Adsorbed layer on the centred rectangular lattice, with a hard core, V₆, V₇ and V₈

The infinite centred rectangular lattice consists of the integer points (x, y) with x + y even, with metric R² = x² + 2y². Each site has an occupation n = 0 or 1, and H = Σ V nᵢnⱼ, counting each pair once, with couplings labelled by symmetry class. No two particles may form a pair of class 1, 2, 3, 4 or 5. The particles model adatoms on the long-bridge sites of a bcc(110) face, ignoring any lower symmetry of the substrate.

class | R² | example | pairs per site
1 | 3 | (0,0) to (1,1) | 2
2 | 4 | (0,0) to (2,0) | 1
3 | 8 | (0,0) to (0,2) | 1
4 | 11 | (0,0) to (3,1) | 2
5 | 12 | (0,0) to (2,2) | 2
6 | 16 | (0,0) to (4,0) | 1
7 | 19 | (0,0) to (1,3) | 2
8 | 24 | (0,0) to (4,2) | 2

Bound the least energy per site E₀ at each coverage θ from 0 to close packing, for (V₆, V₇, V₈) = (8, −4, 3), (5, −1, 5), (8, 2, −5), (6, 5, 1), (10, 2, 3), (6, 2, 1), (6, 4, 5), (4, 4, 1) and (10, 3, 8).

With spatial averages θ = ⟨n⟩ and P = ⟨nᵢnⱼ⟩, the energy per site is E = V₆P₆ + 2V₇P₇ + 2V₈P₈. An inequality that holds in every state of a small cluster can be averaged over all the cluster's symmetry images. That makes it a linear constraint on these moments in any configuration, periodic or not. Below, a, b, c, … are the values on a cluster's sites, in order, and brackets give the classes of their pairs. Coexisting domains of two structures attain the chord between their points (θ, E). Kanamori's method proves a chord to be E₀ by writing E minus the chord as a sum of nonnegative terms.

For (8, −4, 3), E = 8P₆ − 8P₇ + 6P₈. A search of periodic cells suggests these structures, with moments (θ, P₆, P₇, P₈):
I: the empty lattice; (0, 0, 0, 0); E = 0
II: particles only where 3x − y ≡ 0 mod 16 (8-site cell); (1/8, 0, 1/16, 0); E = −1/2
III: particles only where x + 2y ≡ 0 mod 7 (7-site cell); (1/7, 0, 1/14, 1/14); E = −1/7
IV: particles only where 3x − y ≡ 0 mod 12 (6-site cell); (1/6, 1/6, 1/12, 0); E = 2/3

On the triangle a (0,0), b (2,0), c (1,3) [ab excluded; ac, bc in class 7], the integer N = a+b−c has ⟨N⟩ = θ and ⟨N²⟩ = 3θ − 4P₇, so N(N−1) ≥ 0 gives L₁ = θ − 2P₇ ≥ 0.
Chord I–II is exact, as E + 4θ = 4L₁ + 8P₆ + 6P₈ ≥ 0.
On the 8-site cluster a (−2,0), b (0,0), c (2,0), d (−1,1), e (1,1), f (−2,2), g (0,2), k (2,2) [ab, ad, ae, af, ag, bc, bd, be, bf, bg, bk, cd, ce, cg, ck, de, df, dg, dk, ef, eg, ek, fg, gk excluded; ac, fk in 6; ak, cf in 8], N = a+b+c+d+e+f+g+k has ⟨N⟩ = 8θ and ⟨N²⟩ = 8θ + 4P₆ + 4P₈, so (N−1)(N−2) ≥ 0 gives L₂ = 1 − 8θ + 2P₆ + 2P₈ ≥ 0.
Chord II–III is exact, as E − (20θ − 3) = 4L₁ + 3L₂ + 2P₆ ≥ 0.
On a (0,0), b (2,0), c (−1,1), d (1,1), e (3,1), f (0,2), g (2,2) [ab, ac, ad, ae, af, ag, bc, bd, be, bf, bg, cd, cf, cg, de, df, dg, ef, eg, fg excluded; ce in 6], N = a+b+c+d+e+f+g has ⟨N⟩ = 7θ and ⟨N²⟩ = 7θ + 2P₆, so (N−1)(N−2) ≥ 0 gives L₃ = 1 − 7θ + P₆ ≥ 0.
Chord III–IV is exact, as E − (34θ − 5) = 4L₁ + 3L₂ + 2L₃ ≥ 0.
On (0,0), (4,0), (0,2) [ac excluded; ab in 6; bc in 8], (a−b+c)(a−b+c−1) ≥ 0 gives L₄ = θ − P₆ − P₈ ≥ 0.
Also 1/6 − θ = (1/6)L₃ + (1/6)L₄ + (1/6)P₈, so IV is close-packed.

So at chemical potential μ the ground state has θ = 1/8 for −4 < μ < 20 and θ = 1/7 for 20 < μ < 34. A linear program at fixed θ also bounds E₀, starting from the range that the one-site moment leaves each term alone (Fréchet's inequalities). The table gives its bound at the θ of II, III and IV as larger clusters are admitted, and the worst gap there, relative to |E| = 2/3 of IV.

θ | 1/8 | 1/7 | 1/6 | gap
each term alone (Fréchet) | −1 | −8/7 | −4/3 | 300%
plus L on ≤ 3 sites | −1/2 | −4/7 | −2/3 | 200%
plus L on ≤ 7 sites | −1/2 | −4/7 | 2/3 | 64%
plus L on ≤ 8 sites | −1/2 | −1/7 | 2/3 | 0

For (5, −1, 5), E = 5P₆ − 2P₇ + 10P₈. The candidates are:
I: θ = 0, E = 0
II: θ = 1/8, E = −1/8
IV: θ = 1/6, E = 2/3

Chord I–II is exact, as E + θ = L₁ + 5P₆ + 10P₈ ≥ 0.
Chord II–IV is exact, as E − (19θ − 5/2) = L₁ + (5/2)L₂ + 5P₈ ≥ 0.
So θ = 1/8 for −1 < μ < 19. At θ = 1/6 the linear program's bound, with Fréchet's inequalities always kept, drops from 2/3 to 1/2 without L₁. No other single L matters there.

For (8, 2, −5), E = 8P₆ + 4P₇ − 10P₈. The candidates are:
I: θ = 0, E = 0
V: particles only where x + 2y ≡ 0 mod 8 (8-site cell); (1/8, 0, 0, 1/8); E = −5/4
III: θ = 1/7, E = −3/7
IV: θ = 1/6, E = 5/3

Chord I–V is exact, as E + 10θ = 10L₄ + 18P₆ + 4P₇ ≥ 0.
On a (1,−1), b (0,0), c (2,0), d (−1,1), e (1,1), f (3,1), g (0,2), k (2,2) [ab, ac, ad, ae, af, bc, bd, be, bf, bg, bk, cd, ce, cf, cg, ck, de, dg, dk, ef, eg, ek, fg, fk, gk excluded; df in 6; ag, ak in 7], N = a+b+c+d+e+f+g+k has ⟨N⟩ = 8θ and ⟨N²⟩ = 8θ + 2P₆ + 4P₇, so (N−1)(N−2) ≥ 0 gives L₅ = 1 − 8θ + P₆ + 2P₇ ≥ 0.
On a (0,0), b (2,0), c (−1,1), d (3,3) [ab, ac, bc excluded; bd in 7; cd in 8; ad in a further class 9, with R² = 27], N = a+b+c−d has ⟨N⟩ = 2θ and ⟨N²⟩ = 4θ − 2P₇ − 2P₈ − 2P₉, so N(N−1) ≥ 0 gives θ − P₇ − P₈ − P₉ ≥ 0. On a (0,0), b (4,0), c (0,2), d (3,3) [ac, cd excluded; ab in 6; bd in 7; bc in 8; ad in 9], N = a−b+c+d has ⟨N⟩ = 2θ and ⟨N²⟩ = 4θ − 2P₆ − 2P₇ − 2P₈ + 2P₉, so N(N−1) ≥ 0 gives θ − P₆ − P₇ − P₈ + P₉ ≥ 0. Adding these two cancels P₉ and leaves L₆ = 2θ − P₆ − 2P₇ − 2P₈ ≥ 0.
Chord V–III is exact, as E − (46θ − 7) = 7L₅ + 5L₆ + 6P₆ ≥ 0.
Chord III–IV is exact, as E − (88θ − 13) = 6L₃ + 7L₅ + 5L₆ ≥ 0.
So θ = 1/8 for −10 < μ < 46 and θ = 1/7 for 46 < μ < 88. At θ = 1/6 the linear program's bound drops from 5/3 to 4/3 without L₅. No other single L matters there.

For (6, 5, 1), E = 6P₆ + 10P₇ + 2P₈. The candidates are:
I: θ = 0, E = 0
VI: particles only at (0,0), with periods (3,3), (3,−3) (9-site cell); (1/9, 0, 0, 0); E = 0
V: θ = 1/8, E = 1/4
III: θ = 1/7, E = 6/7
IV: θ = 1/6, E = 11/6

Chord I–VI is exact, as E = 6P₆ + 10P₇ + 2P₈ ≥ 0.
On a (−1,−1), b (1,−1), c (3,−1), d (−2,0), e (0,0), f (2,0), g (−1,1), k (1,1), l (3,1), m (0,2), o (2,2), add these lines, whose means follow the arrows:
  c − (a + b + d + e + f + g + k + l + m + o) → −9θ
  df + gl → 2P₆
  am + bm + bo → 3P₇
  al + do − cg → P₈
  ao − cm → 0, in class 9
  dl − cd → 0, in a further class 9′, with R² = 27
Over 29 allowed states the least sum is −1, so L₇ = 1 − 9θ + 2P₆ + 3P₇ + P₈ ≥ 0.
Chord VI–V is exact, as E − (18θ − 2) = 2L₇ + 2P₆ + 4P₇ ≥ 0.
Chord V–III is exact, as E − (34θ − 4) = 2L₅ + 2L₇ ≥ 0.
On the sites of L₇, add:
  c − (a + b + d + e + f + g + k + l + m + o) → −9θ
  df + gl → 2P₆
  am + bm + bo − co → 2P₇
  2do + al − cg → 2P₈
  ao − cm → 0, in class 9
  dl − cd → 0, in class 9′
Over 29 allowed states the least sum is −1, so L₈ = 1 − 9θ + 2P₆ + 2P₇ + 2P₈ ≥ 0.
Chord III–IV is exact, as E − (41θ − 5) = 4L₅ + L₈ ≥ 0.
So θ = 1/9 for 0 < μ < 18, θ = 1/8 for 18 < μ < 34 and θ = 1/7 for 34 < μ < 41.

For (10, 2, 3), E = 10P₆ + 4P₇ + 6P₈. The candidates are:
I: θ = 0, E = 0
VI: θ = 1/9, E = 0
II: θ = 1/8, E = 1/4
III: θ = 1/7, E = 5/7
IV: θ = 1/6, E = 2

Chord I–VI is exact, as E = 10P₆ + 4P₇ + 6P₈ ≥ 0.
Chord VI–II is exact, as E − (18θ − 2) = 2L₈ + 6P₆ + 2P₈ ≥ 0.
Chord II–III is exact, as E − (26θ − 3) = L₂ + 2L₈ + 4P₆ ≥ 0.
Chord III–IV is exact, as E − (54θ − 7) = 3L₂ + 2L₃ + 2L₅ ≥ 0.
So θ = 1/9 for 0 < μ < 18, θ = 1/8 for 18 < μ < 26 and θ = 1/7 for 26 < μ < 54.

For (6, 2, 1), E = 6P₆ + 4P₇ + 2P₈. The candidates are:
I: θ = 0, E = 0
VI: θ = 1/9, E = 0
III: θ = 1/7, E = 3/7
IV: θ = 1/6, E = 4/3

Chord I–VI is exact, as E = 6P₆ + 4P₇ + 2P₈ ≥ 0.
Chord VI–III is exact, as E − ((27/2)θ − 3/2) = L₇ + (1/2)L₈ + 3P₆ ≥ 0.
Chord III–IV is exact, as E − (38θ − 5) = L₂ + 2L₃ + 2L₅ ≥ 0.
So θ = 1/9 for 0 < μ < 27/2 and θ = 1/7 for 27/2 < μ < 38.

For (6, 4, 5), E = 6P₆ + 8P₇ + 10P₈. The candidates are:
I: θ = 0, E = 0
VI: θ = 1/9, E = 0
IV: θ = 1/6, E = 5/3

Chord I–VI is exact, as E = 6P₆ + 8P₇ + 10P₈ ≥ 0.
On the sites of L₇, add:
  c − (a + b + d + e + f + g + k + l + m + o) → −9θ
  df + gl − ac → P₆
  2am + bm + bo → 4P₇
  al + do − cg → P₈
  ao − cm → 0, in class 9
  dl − cd → 0, in class 9′
Over 29 allowed states the least sum is −1, so L₉ = 1 − 9θ + P₆ + 4P₇ + P₈ ≥ 0.
Chord VI–IV is exact, as E − (30θ − 10/3) = (8/3)L₈ + (2/3)L₉ + 4P₈ ≥ 0.
So θ = 1/9 for 0 < μ < 30.

For (4, 4, 1), E = 4P₆ + 8P₇ + 2P₈. The candidates are:
I: θ = 0, E = 0
VI: θ = 1/9, E = 0
V: θ = 1/8, E = 1/4
IV: θ = 1/6, E = 4/3

Chord I–VI is exact, as E = 4P₆ + 8P₇ + 2P₈ ≥ 0.
Chord VI–V is exact, as E − (18θ − 2) = 2L₇ + 2P₇ ≥ 0.
On a (−1,−1), b (1,−1), c (3,−1), d (−2,0), e (0,0), f (2,0), g (4,0), k (−1,1), l (1,1), m (3,1), o (0,2), p (2,2), add:
  −(d + g) − 2(b + e + f + k + l + m + o + p) → −18θ
  2km + df + eg − ac → 3P₆
  2(bo + bp) + ao + cp → 6P₇
  dp + go → 2P₈
  dm + gk − (ag + cd) → 0, in class 9′
Over 36 allowed states the least sum is −2, so L₁₀ = 2 − 18θ + 3P₆ + 6P₇ + 2P₈ ≥ 0.
Chord V–IV is exact, as E − (26θ − 3) = (1/2)L₆ + (3/2)L₁₀ ≥ 0.
So θ = 1/9 for 0 < μ < 18 and θ = 1/8 for 18 < μ < 26.

For (10, 3, 8), E = 10P₆ + 6P₇ + 16P₈. The candidates are:
I: θ = 0, E = 0
VI: θ = 1/9, E = 0
II: θ = 1/8, E = 3/8
IV: θ = 1/6, E = 13/6

Chord I–VI is exact, as E = 10P₆ + 6P₇ + 16P₈ ≥ 0.
Chord VI–II is exact, as E − (27θ − 3) = 3L₈ + 4P₆ + 10P₈ ≥ 0.
Chord II–IV is exact, as E − (43θ − 5) = 2L₂ + 3L₈ + 6P₈ ≥ 0.
So θ = 1/9 for 0 < μ < 27 and θ = 1/8 for 27 < μ < 43.

The searches whose results were kept took 0.4 s, with candidate clusters and inequalities already listed.